Nine quantum particles joined as a zigzag strip of seven triangles: bounds from springs

Nine distinguishable particles of mass 1, except that number 5 has mass 4, move in the two-dimensional continuum at zero total momentum. They are bonded along 12, 13, 23, 24, 34, 35, 45, 46, 56, 57, 67, 68, 78, 79, 89, and H = Σpᵢ²/2mᵢ + Σ_bonds v(r), with ħ = 1. Bound the ground-state energy E for v = √r and v = r⁶.

Bounds are rounded outwards (lower ones down, upper ones up), and the constants in their formulas in the safe direction. Percentages come from the printed numbers.

If the kinetic energy is at least Σap², with each p conjugate to its bond, then E is at least the sum of the lowest levels e(a) of ap² + v. The naive split divides each particle's 1/2m equally among its bonds. Any springs kr²/2 on the bonds give a split that wastes nothing: if their ground state has ⟨r²⟩ = D on a bond, then a = kD²/2 and p = Σₗ⟨rₗ·r⟩pₗ/⟨r²⟩ (optimized Hall–Post). In the tables D, a and e are rounded down in turn, and sums count each bond of a row. For k = 1 the normal modes' z = ω² solve (z⁴ − 14z³ + 66z² − 115z + 47)(2z⁴ − 26z³ + 118z² − 215z + 126) = 0, and are 0.578, 1.12, 2.68, 3.10, 4.28, 4.54, 4.92, 5.78, so Σω = ΣD ≈ 14.04.
bonds | naive a | D | a
12, 89 | 1/4 + 1/6 = 5/12 | 1.09804 | 0.60284
13, 79 | 1/4 + 1/8 = 3/8 | 1.06895 | 0.57132
23, 78 | 1/6 + 1/8 = 7/24 | 0.95883 | 0.45967
24, 68 | 1/6 + 1/8 = 7/24 | 1.00721 | 0.50723
34, 67 | 1/8 + 1/8 = 1/4 | 0.92487 | 0.42769
35, 57 | 1/8 + 1/32 = 5/32 | 0.76116 | 0.28968
45, 56 | 1/8 + 1/32 = 5/32 | 0.71103 | 0.25278
46 | 1/8 + 1/8 = 1/4 | 0.97680 | 0.47706

For v = √r, scaling gives e(a) ≥ 1.51575 a^(1/5). The best springs obey k ∝ 1/D^(3/4), solved by iteration (0.08 s) and rounded.
bond | naive e | e at k = 1 | tuned k | D | a | e
12 (×2) | 1.272 | 1.3698 | 0.65 | 1.3412 | 0.5846 | 1.3614
13 (×2) | 1.245 | 1.3552 | 0.67 | 1.2884 | 0.5560 | 1.3478
23 (×2) | 1.184 | 1.2975 | 0.74 | 1.1187 | 0.4630 | 1.2994
24 (×2) | 1.184 | 1.3233 | 0.72 | 1.1661 | 0.4895 | 1.3139
34 (×2) | 1.148 | 1.2789 | 0.79 | 1.0292 | 0.4184 | 1.2733
35 (×2) | 1.045 | 1.1830 | 0.94 | 0.8137 | 0.3111 | 1.2000
45 (×2) | 1.045 | 1.1512 | 1 | 0.7513 | 0.2822 | 1.1768
46 | 1.148 | 1.3072 | 0.77 | 1.0712 | 0.4417 | 1.2872
Summing over bonds gives E ≥ 17.394 (naive), 19.2250 (k = 1) and 19.2324 (tuned k). Parabolas α + 0.464 kr²/2 that touch v lie above it, so envelope theory gives Σα + Σω ≤ 12.559 + 12.289 × √0.464, and E ≤ 20.930. A Gaussian with variances sD has ⟨H⟩ ≤ 3.0722/s + 16.397 s^(1/4), so E ≤ 19.348 at s = 0.794. Write it as exp(−ρ²/4s). Any function of this hyperradius ρ sees at most −0.76805∇² + 8.2962 √ρ in 16 dimensions, the operator that reproduces those terms, so E ≤ 19.328.
Thus 19.2324 ≤ E ≤ 19.328. Relative to the best upper bound, the three splits fall short by 10%, 0.53% and 0.49%, and the envelope misses by 8.3%. Tuning the springs closes 7% of the gap left at k = 1.

For v = r⁶, scaling gives e(a) ≥ 2.60938 a^(3/4). The best springs obey k ∝ D², solved by iteration (0.1 s) and rounded.
bond | naive e | e at k = 1 | tuned k | D | a | e
12 (×2) | 1.353 | 1.7852 | 1 | 1.11662 | 0.62342 | 1.8307
13 (×2) | 1.250 | 1.7147 | 0.97 | 1.10268 | 0.58971 | 1.7559
23 (×2) | 1.035 | 1.4567 | 0.84 | 1.02696 | 0.44295 | 1.4167
24 (×2) | 1.035 | 1.5683 | 0.92 | 1.07447 | 0.53106 | 1.6232
34 (×2) | 0.922 | 1.3800 | 0.84 | 1.02584 | 0.44198 | 1.4144
35 (×2) | 0.648 | 1.0303 | 0.65 | 0.90096 | 0.26381 | 0.9605
45 (×2) | 0.648 | 0.9302 | 0.58 | 0.84834 | 0.20870 | 0.8057
46 | 0.922 | 1.4978 | 0.93 | 1.08016 | 0.54253 | 1.6495
Summing over bonds gives E ≥ 14.704 (naive), 21.2286 (k = 1) and 21.2637 (tuned k). Parabolas α + 2.74 kr²/2 that touch v lie below it, so envelope theory gives Σα + Σω ≥ −7.150 + 12.958 × √2.74, and E ≥ 14.299. A Gaussian with variances sD has ⟨H⟩ ≤ 3.2396/s + 778.39 s³, so E ≤ 22.382 at s = 0.193. Functions of its hyperradius see at most −0.80990∇² + 0.13514 ρ⁶ in 16 dimensions, so E ≤ 22.083.
Thus 21.2637 ≤ E ≤ 22.083. Relative to the best upper bound, the three splits fall short by 33%, 3.9% and 3.7%, and the envelope misses by 35%. Tuning the springs closes 4% of the gap left at k = 1.